Pairing of 26 active protons in orbits of a spherical Nilsson potential: quasi-spin bounds

Above a frozen core, the model keeps six levels (1p1/2, 0g9/2, 0g7/2, 1d5/2, 0h11/2, 1d3/2) at ε = 0, 1.4, 5.7, 6.3, 7.7, 8.7 MeV, with room for Ω = 1, 5, 4, 3, 6, 2 time-reversed pairs. All 26 protons are paired (seniority 0). With p_j pairs in level j, and S₊ = Σ S_j₊ creating a pair in any state,
H = 2.8 p₂ + 11.4 p₃ + 12.6 p₄ + 15.4 p₅ + 17.4 p₆ − G S₊S₋, G = 0.2 MeV.
Bound the lowest energy E in this sector.

Bounds are rounded outwards (lower ones down, upper ones up), and the terms that go into them to the safe side. Gaps come from the printed numbers, unless stated otherwise.

The levels are quasi-spins 1/2, 5/2, 2, 3/2, 3, 1, with S_j₊S_j₋ = p_j(Ω_j − p_j + 1). The Fermi sea p = (1, 5, 4, 3, 0, 0) gives E ≤ 97.4 − 0.2·(1·1 + 5·1 + 4·1 + 3·1) = 94.8. The total quasi-spin is ≤ 21/2, so its Casimir gives S₊S₋ ≤ 13·9 = 117 and E ≥ 97.4 − 0.2·117 = 74. The state φ that attains 117 fills each level to 13/21, and has energy (13/21)·224.6 − 23.4 ≤ 115.639.

Pair vibrations (RPA). Close the lowest four levels, with 13 pairs and energy 97.4. Let b = S_j₋/√Ω_j above and S_j₊/√Ω_j below. Then b†b is at most the number of excitations and [b, b†] ≤ 1, so Bogoliubov's sum of squares for true bosons, if stable, still bounds H from below. Give the bosons the coupling 0.11, and bound the other 0.09 of G by the Casimir. The modes solve
1/z + 5/(z − 2.8) + 4/(z − 11.4) + 3/(z − 12.6) + 6/(15.4 − z) + 2/(17.4 − z) = 1/0.11.
At z = 13.68 the left side is at most 0.07310 + 0.45956 + 1.75439 + 2.77778 + 3.48838 + 0.53764 < 1/0.11, so this chemical potential is stable, and the roots below that are ≤ 0.0908, 3.3572, 11.7941 and 13.68. Their shifts from the closed levels give the zero-point energy, so E ≥ 97.4 − (0.0908 − 0) − (3.3572 − 2.8) − (11.7941 − 11.4) − (13.68 − 12.6) − 0.09·117 ≥ 84.747.

Cauchy–Schwarz. Here the hole ordering S₊S₋ = S₋S₊ + 5 does better. With weights w = 0.013, 0.079, 0.2, 0.185, 0.372, 0.151 of sum 1, S₋S₊ ≤ Σ S_j₋S_j₊/w_j, so H ≥ Σ f_j(p_j) − 1 with convex f_j:
f₁ = −(0.2/0.013)(p + 1)(1 − p), increments 15.385
f₂ = 2.8 p − (0.2/0.079)(p + 1)(5 − p), increments −4.795, 0.268, 5.332, 10.395, 15.458
f₃ = 11.4 p − (0.2/0.2)(p + 1)(4 − p), increments 9.400, 11.400, 13.400, 15.400
f₄ = 12.6 p − (0.2/0.185)(p + 1)(3 − p), increments 11.519, 13.681, 15.843
f₅ = 15.4 p − (0.2/0.372)(p + 1)(6 − p), increments 13.249, 14.325, 15.400, 16.475, 17.551, 18.626
f₆ = 17.4 p − (0.2/0.151)(p + 1)(2 − p), increments 17.400, 20.049
The 13 smallest increments end at 15.400 (next: 15.400) and give p = (1, 4, 4, 2, 2, 0), so E ≥ 0 − 1.4583 + 45.6 + 21.9567 + 24.3483 − 2.6491 − 1 ≥ 86.797.

Two-level pieces. Write H as a sum of five pieces, each with one step of the spectrum and a share of G, so that E is at least the sum of their minima. With q pairs above level k, a piece is tridiagonal in q, for two quasi-spins that Perron–Frobenius makes maximal.
k | piece | quasi-spins | q | lowest ≥
1 | 2.8 q − 0.002 S₊S₋ | 1/2, 10 | 12 to 13 | 33.3818
2 | 8.6 q − 0.052 S₊S₋ | 3, 15/2 | 7 to 13 | 56.4878
3 | 1.2 q − 0.038 S₊S₋ | 5, 11/2 | 3 to 11 | 1.5969
4 | 2.8 q − 0.106 S₊S₋ | 13/2, 4 | 0 to 8 | −3.1150
5 | 2 q − 0.002 S₊S₋ | 19/2, 1 | 0 to 2 | −0.1824
Piece 1 has diagonal (33.382, 36.192) and off-diagonal −0.002·(√104). Shifted by −33.3818, its pivots are 0.000200, 0.73 > 0.
Piece 2 has diagonal (56.612, 64.952, 73.5, 82.256, 91.22, 100.392, 109.772) and off-diagonal −0.052·(√384, √630, √720, √660, √480, √234). Shifted by −56.4878, its pivots are 0.124, 0.104, 0.633, 22.7, 34.7, 43.9, 53 > 0.
Piece 5 has diagonal (−0.182, 1.804, 3.798) and off-diagonal −0.002·(√182, √192). Shifted by 0.1824, its pivots are 0.000400, 0.166, 4.0 > 0.
Summing all five, E ≥ 88.169.

Barta. No off-diagonal element of H is positive, so E is at least the least local energy Hψ/ψ of any ψ > 0. With the amplitude Π x_j^p_j on each placement of the 13 pairs, Hψ/ψ = Σ 2ε_j p_j − G[13 + (Σ p_j/x_j)(Σ (Ω_j − p_j) x_j)]. For x = 1, 0.833, 0.355, 0.327, 0.128, 0.105, the five lowest of the 455 fillings p and the highest are
(0, 0, 4, 1, 6, 2): 185.4 − 0.2·(13 + 80.2484·5.819) ≥ 89.406
(1, 4, 0, 0, 6, 2): 138.4 − 0.2·(13 + 71.7246·3.234) ≥ 89.408
(1, 5, 0, 0, 6, 1): 123.8 − 0.2·(13 + 63.4013·2.506) ≥ 89.423
(1, 5, 4, 3, 0, 0): 97.4 − 0.2·(13 + 27.4444·0.978) ≥ 89.431
(1, 5, 1, 0, 6, 0): 117.8 − 0.2·(13 + 56.6944·2.256) ≥ 89.619
(0, 2, 4, 3, 2, 2): 154.6 − 0.2·(13 + 57.5155·4.011) ≥ 105.861
So E ≥ 89.406.

The projected BCS state (S₁₊ + 0.81 S₂₊ + 0.24 S₃₊ + 0.17 S₄₊ + 0.062 S₅₊ + 0.038 S₆₊)¹³|0⟩/13! has a squared norm of about 3.57×10⁻¹⁰, the t¹³ coefficient of (1 + t) (1 + 0.6561 t)⁵ (1 + 0.0576 t)⁴ (1 + 0.0289 t)³ (1 + 0.003844 t)⁶ (1 + 0.001444 t)². It has ⟨p⟩ ≈ 0.990, 4.93, 3.39, 2.18, 1.33, 0.185 and, from unrounded values, Σ 2ε_j⟨p_j⟩ ≤ 103.60104 and ⟨S₊S₋⟩ ≥ 58.05384, so E ≤ 103.60104 − 0.2·58.05384 ≤ 91.9903. Barta's least and greatest local energies Hψ/ψ for a converged ψ > 0 (455 components, 30 ms) give 91.9393 ≤ E ≤ 91.9394, with ⟨p⟩ ≈ 0.990, 4.93, 3.41, 2.21, 1.28, 0.180. That upper bound is a gain of 2.8606 MeV on the sea, of which this projected state misses 1.8%.

The column G = 0.2 gives the gap from each lower bound above to 91.9394, as a share of that gain. The other two use their own gains, and retuned, unrounded bounds.
method | G = 0.05 | G = 0.2 | G = 0.8 | time
Casimir | 8887% | 627% | 65% | <1 ms
bosons | 4.4% | 251% | 43% | 0.2 s
Cauchy–Schwarz | 709% | 180% | 48% | 0.2 s
two-level pieces | 154% | 132% | 7.6% | 0.2 s
Barta | 506% | 89% | 4.7% | 0.1 s